Deep tunnelling of SiD₃ in (trifluoromethyl)silane

The SiD₃ group of (trifluoromethyl)silane (SMILES FC(F)(F)[SiH3]) turns about its Si–C bond. In cm⁻¹, on 2π-periodic functions,

H = −1.58 d²/dφ² + V, V = 648(1 − cos 3φ)/2 + 4(1 − cos 6φ)/2.

V was fitted to MP2/def2-TZVP energies along a relaxed scan, and F = 1.58 comes from the reduced moment of inertia; the rounded numbers define H.

The ground state, of energy E₀, has period 2π/3. The lowest level whose state gains a phase exp(2πi/3) over that angle lies higher by δ. Bound δ without subtracting two energies. All claims are about this model, not about experiment.

Bounds on E₀, δ and the integrals M and R are rounded outwards (lower ones down, upper ones up), but the tabulated q± and ψ± to the nearest. Ratios, percentages and bounds on δ come from the printed numbers.

Put θ = 3φ, let ψ be the ground state, and write M = ∫ψ² dθ and R = ∫ψ⁻² dθ over one period. Write the other state as fψ, with f(θ + 2π) = exp(2πi/3)f(θ). Then δ = min 14.22∫ψ²|f′|²/∫ψ²|f|². Over any period f changes by √3|f|, so by Cauchy–Schwarz 3|f|² ≤ R∫ψ²|f′|², and δ ≥ 42.66/(MR). Since 4·4 < 648, V rises all the way from θ = 0 to π, and ψ falls. Now try f = 1 + (exp(2πi/3) − 1)t, with t(θ) = R⁻¹∫₀^θ ψ⁻². It has |f|² = 1 − 3t(1 − t), and ψ²t ≤ θ/R up to π, so ∫ψ²|f|² ≥ M − 3π²/R and δ ≤ 42.66/(MR − 3π²).

A rough E₀ is enough. With c = cos θ, exp(3.3c) has local energy 173.1442 − 277.074c + 150.8558c² ≥ 45.9, which is Barta's lower bound. The state cos^12(θ/2) has ⟨c⟩ = 12/13 and energy 14.22·12²/92 + 648/26 + 4·25/(13·14) ≈ 22.26 + 24.92 + 0.55. So 45.9 ≤ E₀ ≤ 47.8.

Start at the barrier top with ψ = 1, ψ′ = 0, and follow ψ″ = qψ, q = (V − E₀)/14.22, into the well. By Sturm's comparison a larger q makes ψ larger. On 4 steps of 45°, use q₊ = (max V − 45.9)/14.22 or q₋ = (min V − 47.8)/14.22, with values of ψ± at each step's end:

θ | V | q₋ | q₊ | ψ₋ | ψ₊
180° to 135° | 648.0 to 555.1 | 35.68 | 42.34 | 54.5 | 82.9
135° to 90° | 555.1 to 328.0 | 19.70 | 35.81 | 2090 | 9510
90° to 45° | 328.0 to 96.9 | 3.453 | 19.84 | 14900 | 368000
45° to 0° | 96.9 to 0.0 | −3.361 | 3.586 | held | 2680000

The first entries are cosh(5.973π/4) and cosh(6.507π/4). ψ₋ is held constant from the step on which it would turn down, since the true ψ keeps rising. Integrating exactly, M ≤ 2∫ψ₊² ≤ 3.32×10¹² and R ≤ 2∫ψ₋⁻² ≤ 0.335, which already proves δ ≥ 3.83×10⁻¹¹ cm⁻¹. The table refines the steps, and its starred rows use 47.616 ≤ E₀ ≤ 47.618, from 13 plane waves and a Schur complement.

steps | M | R | δ | upper/lower | time
4 | [4.51×10⁸, 3.32×10¹²] | [0.307, 0.335] | [3.83×10⁻¹¹, 3.09×10⁻⁷] | 8100 | 1 ms
20 | [2.86×10¹⁰, 1.76×10¹¹] | [0.3075, 0.3094] | [7.83×10⁻¹⁰, 4.86×10⁻⁹] | 6.2 | 2 ms
100 | [5.79×10¹⁰, 8.96×10¹⁰] | [0.30775, 0.30845] | [1.54×10⁻⁹, 2.40×10⁻⁹] | 1.56 | 8 ms
500 | [6.64×10¹⁰, 7.81×10¹⁰] | [0.30782, 0.30836] | [1.77×10⁻⁹, 2.09×10⁻⁹] | 1.18 | 40 ms
2500 | [6.83×10¹⁰, 7.60×10¹⁰] | [0.30783, 0.30834] | [1.82×10⁻⁹, 2.03×10⁻⁹] | 1.12 | 200 ms
2500* | [6.895×10¹⁰, 6.992×10¹⁰] | [0.3082786, 0.3082872] | [1.979×10⁻⁹, 2.007×10⁻⁹] | 1.014 | 200 ms
20000* | [6.937×10¹⁰, 6.950×10¹⁰] | [0.3082821, 0.3082837] | [1.9910×10⁻⁹, 1.9949×10⁻⁹] | 1.0020 | 1.4 s

At 2500 steps the rough E₀ accounts for 88% of ln(upper/lower). In the end E₀ is known to 0.002 cm⁻¹ and δ to 3.9×10⁻¹², or 0.20% of itself; subtraction would need both levels to 14 digits (uncertified, it gives 1.9929×10⁻⁹). Half a tunnelling period of the SiD₃ group in (trifluoromethyl)silane is about 0.0084 s. Mathieu's deep-well formula 85.32·√(2/π)·s^(3/4)·exp(−4√s), with s = 648/14.22 ≈ 45.5696 and the term 4(1 − cos 6φ)/2 ignored, gives 2.24×10⁻⁹, or 1.13 times the lower bound.

Gaps and ratios use the printed bounds unless stated. Intermediate decimals and uncertified values are each rounded from full precision. The final bounds are the row with 20000 steps, and the worked staircase is the first row.